When does a Dirac level dive? Critical couplings of a Gaussian charge

In the continuum in three dimensions (ħ = c = 1, unit mass), the radial Dirac equations are G′ + κG/r = (1 + E − V)F and F′ − κF/r = (1 − E + V)G. Here V = −ζf, with f = erf(40r)/r. For κ = −1, 1 and −2, bound the ζ at which the lowest level reaches the lower continuum, E = −1. Errors are relative to that ζ.

Bounds are rounded outwards (lower ones down, upper ones up). Errors come from the printed numbers.

At E = −1, eliminating F leaves the form ∫[(G′ + κG/r)²/(ζf) + (2 − ζf)G²] dr, which is positive until the level dives. Completing the square with any y(r) gives ζ ≥ inf L, where L = (2 + y′ − 2κy/r)/((1 + y²)f). Setting the form to zero for a trial G, with averages in G², gives ζ ≤ (1 + √(1 + PK))/P, with P = ⟨f⟩ and K = ⟨(G′/G + κ/r)²/f⟩. From a simple start, and with coefficients from convex optimization, each step adds the term that does best and can be rounded and proved in interval arithmetic, with near ties going to the shorter formula. A few of the others, picked by rank, are compared with it, using unrounded and uncertified optima. The tables give L at a few radii, the lower bound's error, and the time to round and prove it. Errors are measured from the middle of a validated node count's interval.

Take κ = −1.
1. With y = 1, L = (2 + 2/r)/(2f) ≥ 1.05, tightest at r ≈ 0.049.
2. Adding ln(1 + 100r) removes 83% of the error. That gain would be 93% as large with r/(0.1 + r) and 48% with r/(0.25 + r²). The constant drops out. With y = 0.427 ln(1 + 100r), y′ + 2y/r = 0.854(ln(1 + 100r)/r + 50/(1 + 100r)) and L ≥ 1.248, tightest at r ≈ 0.040 and 0.41.
3. Adding r e^(−100r) removes 46% of the error. That gain would be 59% as large with r/(0.0001 + r²) and 3.3% with r/√(0.0004 + r²). With y = 0.415 ln(1 + 100r) − 23r e^(−100r), y′ + 2y/r = 0.83(ln(1 + 100r)/r + 50/(1 + 100r)) + (2300r − 69)e^(−100r) and L ≥ 1.267, tightest at r ≈ 0.044 and 0.36.
4. Adding r e^(−200r) removes 45% of the error. That gain would be 90% as large with e^(−100r) and 23% with r/(0.005 + r). With y = 0.41 ln(1 + 100r) − 37r e^(−100r) + 36r e^(−200r), y′ + 2y/r = 0.82 ln(1 + 100r)/r + 41/(1 + 100r) + 37(100r − 3)e^(−100r) + 36(3 − 200r)e^(−200r) and L ≥ 1.277, tightest at r ≈ 0.011, 0.048 and 0.33.
A node count gives 1.28907 < ζ < 1.28908.
step | L(0.01) | L(0.036) | L(0.091) | L(0.25) | L(0.8) | error | time
1 | 2.36 | 1.08 | 1.09 | 1.25 | 1.80 | 19% | 10 ms
2 | 1.772 | 1.252 | 1.287 | 1.258 | 1.277 | 3.2% | 30 ms
3 | 1.420 | 1.275 | 1.290 | 1.274 | 1.308 | 1.7% | 40 ms
4 | 1.281 | 1.286 | 1.291 | 1.281 | 1.321 | 0.94% | 0.1 s
G = r e^(−13r) has P ≈ 12.1269 and K = ⟨13²/f⟩ ≈ 19.5692, so ζ ≤ 1.356 (5.2%). G = r^(3/2) e^(−11r^(1/3)) has P ≈ 9.69380 and K = ⟨(0.5/r − 11/(3r^(2/3)))²/f⟩ ≈ 13.7049, so ζ ≤ 1.2967 (0.59%).

Take κ = 1.
1. With y = −1, L = (2 + 2/r)/(2f) ≥ 1.05, tightest at r ≈ 0.049.
2. Adding 1/√r removes 79% of the error. That gain would be 97% as large with 1/r. With y = 0.2 − 0.283/√r, y′ − 2y/r = −0.4/r + 0.7075/r^(3/2) and L ≥ 1.329, tightest at r ≈ 0.037 and 0.22.
3. Adding r/√(0.01 + r²) removes 62% of the error. That gain would be 87% as large with e^(−100r). With y = 2 − 0.57/√r − 1.25r/√(0.01 + r²), y′ − 2y/r = −4/r + 1.425/r^(3/2) + 12.5(1 + 200r²)/(1 + 100r²)^(3/2) and L ≥ 1.375, tightest at r ≈ 0.026 and 0.12.
A node count gives 1.4034 < ζ < 1.4035.
step | L(0.01) | L(0.031) | L(0.072) | L(0.18) | L(0.6) | error | time
1 | 2.36 | 1.12 | 1.07 | 1.18 | 1.60 | 25% | 10 ms
2 | 1.974 | 1.341 | 1.376 | 1.336 | 1.668 | 5.3% | 80 ms
3 | 1.553 | 1.382 | 1.407 | 1.383 | 1.471 | 2.0% | 0.1 s
G = r² e^(−19r) has P ≈ 9.41553 and K = ⟨(3/r − 19)²/f⟩ ≈ 19.7737, so ζ ≤ 1.56 (11%). G = r^(5/2) e^(−15r^(1/3)) has P ≈ 6.50897 and K = ⟨(3.5/r − 5/r^(2/3))²/f⟩ ≈ 10.2728, so ζ ≤ 1.420 (1.2%).

Take κ = −2.
1. With y = 1, L = (2 + 4/r)/(2f) ≥ 2.05, tightest at r ≈ 0.053.
2. Adding r/(0.0004 + r²) removes 79% of the error. That gain would be 93% as large with ln(1 + 100r). With y = 1.27 − 0.028r/(0.0004 + r²), y′ + 4y/r = 5.08/r − 350(1 + 1500r²)/(1 + 2500r²)² and L ≥ 2.211, tightest at r ≈ 0.034 and 0.15.
3. Adding 1/(0.02 + r) removes 33% of the error. That gain would be 87% as large with r e^(−10r). With y = 1.3 − 0.011r/(0.0004 + r²) − 0.0254/(0.02 + r), y′ + 4y/r = 5.2/r − 137.5(1 + 1500r²)/(1 + 2500r²)² − 2.54(2 + 75r)/(r(1 + 50r)²) and L ≥ 2.225, tightest at r ≈ 0.032 and 0.16.
A node count gives 2.2539 < ζ < 2.2540.
step | L(0.02) | L(0.044) | L(0.095) | L(0.22) | L(0.6) | error | time
1 | 2.72 | 2.07 | 2.10 | 2.22 | 2.60 | 9.0% | 10 ms
2 | 2.360 | 2.223 | 2.227 | 2.227 | 2.459 | 1.9% | 60 ms
3 | 2.243 | 2.239 | 2.244 | 2.235 | 2.450 | 1.3% | 0.2 s
G = r² e^(−26r) has P ≈ 12.7131 and K = ⟨26²/f⟩ ≈ 65.1522, so ζ ≤ 2.344 (4.0%). G = r^(5/2) e^(−17r^(1/3)) has P ≈ 9.27630 and K = ⟨(0.5/r − 17/(3r^(2/3)))²/f⟩ ≈ 43.0676, so ζ ≤ 2.266 (0.53%).

The local and trial bounds alone prove that κ = −1 dives before κ = 1, and prove that κ = 1 dives before κ = −2. With ζ = Z/137, they put the critical charge for κ = −1 between 174.9 and 177.7.